From density inequalities to an energy bound: Gd¹⁰⁺

Gd¹⁰⁺ (xenon-like gadolinium) has 54 electrons and a fixed nucleus, with H = Σᵢ(−½∇ᵢ² − 64/rᵢ) + W (continuum, nonrelativistic, atomic units), where W sums 1/rᵢⱼ over 1431 pairs. A state with density ρ has kinetic energy T ≥ K∫ρ^(5/3) with K = 2.235 (Lieb–Thirring, with Frank, Hundertmark, Jex and Nam's constant), and ⟨W⟩ ≥ D(ρ) − C∫ρ^(4/3) with C = 1.68 (Lieb–Oxford), where D is the Hartree energy. Use them to bound Gd¹⁰⁺'s lowest energy E.

Bounds are rounded outwards (lower ones down, upper ones up). Gaps and percentages come from the printed numbers.

The Hartree–Fock determinant [Kr] 4d¹⁰ 4f⁶ 5s² ⁷F gives E ≤ −10793. It has T = 10793 against K∫ρ^(5/3) = 7976, and a repulsion 232 below its Hartree energy against the allowance C∫ρ^(4/3) = 503 (ρ spherically averaged). So Lieb–Thirring gives away 2817, or 26% of T, and Lieb–Oxford 271.

Without W, Lieb–Thirring gives E ≥ −1.471 × 64² × 54^(1/3) ≥ −22774, where the exact shells give −64²(2/2 + 8/8 + 18/18 + 26/32) ≥ −15616. To keep W, use D(ρ) ≥ ∫Vρ − D(σ), which drops D(ρ − σ) ≥ 0. Here σ is a sum of Gaussians of charges q and radii a, with the potential V = Σq erf(r/a)/r. Then E ≥ 54μ − D(σ) + ∫min[Kρ^(5/3) − Cρ^(4/3) − (64/r − V + μ)ρ], minimized over ρ at each point. With (q, a) = (1.1, 0.0091), (6.3, 0.044), (18.6, 0.14), (27.7, 0.41) and μ = −9.8, E ≥ −16821. That is still 1205 below the bare shells.

Instead, apply Lieb–Thirring only to a share ε of T, just to tame the concave term, and keep the rest exact. As f(ρ) = εKρ^(5/3) − Cρ^(4/3) ≥ −C²ρ/(4εK), that costs about εT + 54C²/(4εK) = 10793ε + 17.0/ε, which suggests ε ≈ 0.040. The full bound is best at ε = 0.039, which leaves 54 electrons in h = −0.4805∇² − 64/r + V − C²/(0.156K), a shift of about 8.09. Then (q, a) = (1.2, 0.013), (5.6, 0.055), (16.6, 0.16), (24, 0.48), (6.6, 0.96) gives D(σ) ≤ 3966.04 (the unrounded sum of self-energies near 44.2, 227, 687, 479, 18.1 and cross terms near 134, 140, 67.7, 9.31, 620, 314, 43.4, 888, 127, 167) and, per electron, the lower bounds 1s² −1792.49, 2s² −293.73, 2p⁶ −279.34, 3s² −74.80, 3p⁶ −68.53, 3d¹⁰ −56.85, 4s² −25.42, 4p⁶ −23.01, 4d¹⁰ −18.76, 5s² −14.41, 5p⁶ −13.63, so E ≥ −7464.86 − 3966.04 ≥ −11431.

A better line under f is a tangent to its convex envelope g, taken at the local value of σ: f(ρ) ≥ g(σ) + g′(σ)(ρ − σ). For ε = 0.056, g = f above ρ = (C/(2εK))³ = 302, where the determinant has about 13 electrons. Now h = −0.472∇² − 64/r + V + g′(σ), with (q, a) = (0.17, 0.007), (1.2, 0.016), (5.5, 0.057), (16.7, 0.16), (25.5, 0.49), (4.9, 1). The tables give its terms at a few radii (adding V's parts as rounded), and then its filled levels beside the unscreened ones.

r | σ | V | g′(σ)
0.01 | 53100 | 16 + 75 + 108 + 118 + 59 + 6 = 382 | 211
0.03 | 6350 | 6 + 40 + 100 + 116 + 59 + 6 = 327 | 30.1
0.1 | 779 | 2 + 12 + 54 + 104 + 58 + 6 = 236 | −2.95
0.3 | 49.3 | 0.6 + 4.0 + 18.3 + 55.2 + 52.1 + 5.4 = 135.6 | −5.64
1 | 0.928 | 0.2 + 1.2 + 5.5 + 16.7 + 25.4 + 4.1 = 53.1 | −5.64
3 | under 0.001 | 0.06 + 0.40 + 1.83 + 5.57 + 8.50 + 1.63 = 17.99 | −5.64

subshell | electrons | −64²/(1.888n²) | determinant's orbital energy | level ≥
1s | 2 | −2169 | −1753 | −1714.07
2s | 2 | −542 | −289 | −284.68
2p | 6 | −542 | −274 | −272.44
3s | 2 | −241 | −70.0 | −71.51
3p | 6 | −241 | −63.6 | −65.90
3d | 10 | −241 | −51.9 | −55.24
4s | 2 | −136 | −19.3 | −22.71
4p | 6 | −136 | −16.7 | −20.46
4d | 10 | −136 | −12.1 | −16.38
5s | 2 | −86.8 | −6.76 | −11.95
4f | 6 | −136 | −6.74 | −11.24

With D(σ) ≤ 4000.97 (the unrounded sum of self-energies near 1.65, 35.9, 212, 695, 529, 9.58 and cross terms near 13.2, 18.4, 20.0, 9.98, 0.940, 126, 141, 70.4, 6.63, 610, 321, 30.4, 932, 91.2, 127) and ∫[σg′(σ) − g(σ)] ≤ 167.30, E ≥ −7146.28 − 4000.97 − 167.30 ≥ −11315. Other shares, with σ refitted, give:

ε | constant shift: E ≥ | tangent: E ≥ | gain
0.01 | −12377 | −12377 | none
0.03 | −11461 | −11415 | 46
0.1 | −11910 | −11389 | 521
0.2 | −13292 | −11692 | 1600

Evaluating each step in the determinant splits the gap (uncertified):

step | constant, ε = 0.039 | tangent, ε = 0.056
Lieb–Oxford | 271 | 271
Lieb–Thirring on εT | 110 | 158
replacing f by a line | 245 | 84
D(ρ − σ) | 1 | 1
the rest (orbital relaxation, mesh and rounding) | 11 | 8

The pointwise, constant and tangent bounds miss the determinant by 56%, 5.9% and 4.8% of its energy. In the last, Lieb–Oxford causes 52% of the gap. The bound −11315 closes 89% of the bare shells' gap. Onsager's smearing, which needs no share of T, gives the best bound, E ≥ −11014. The pointwise, constant and tangent bounds took 0.5, 2 and 11 seconds, but the constant one started from the σ of Onsager's bound, which took 7.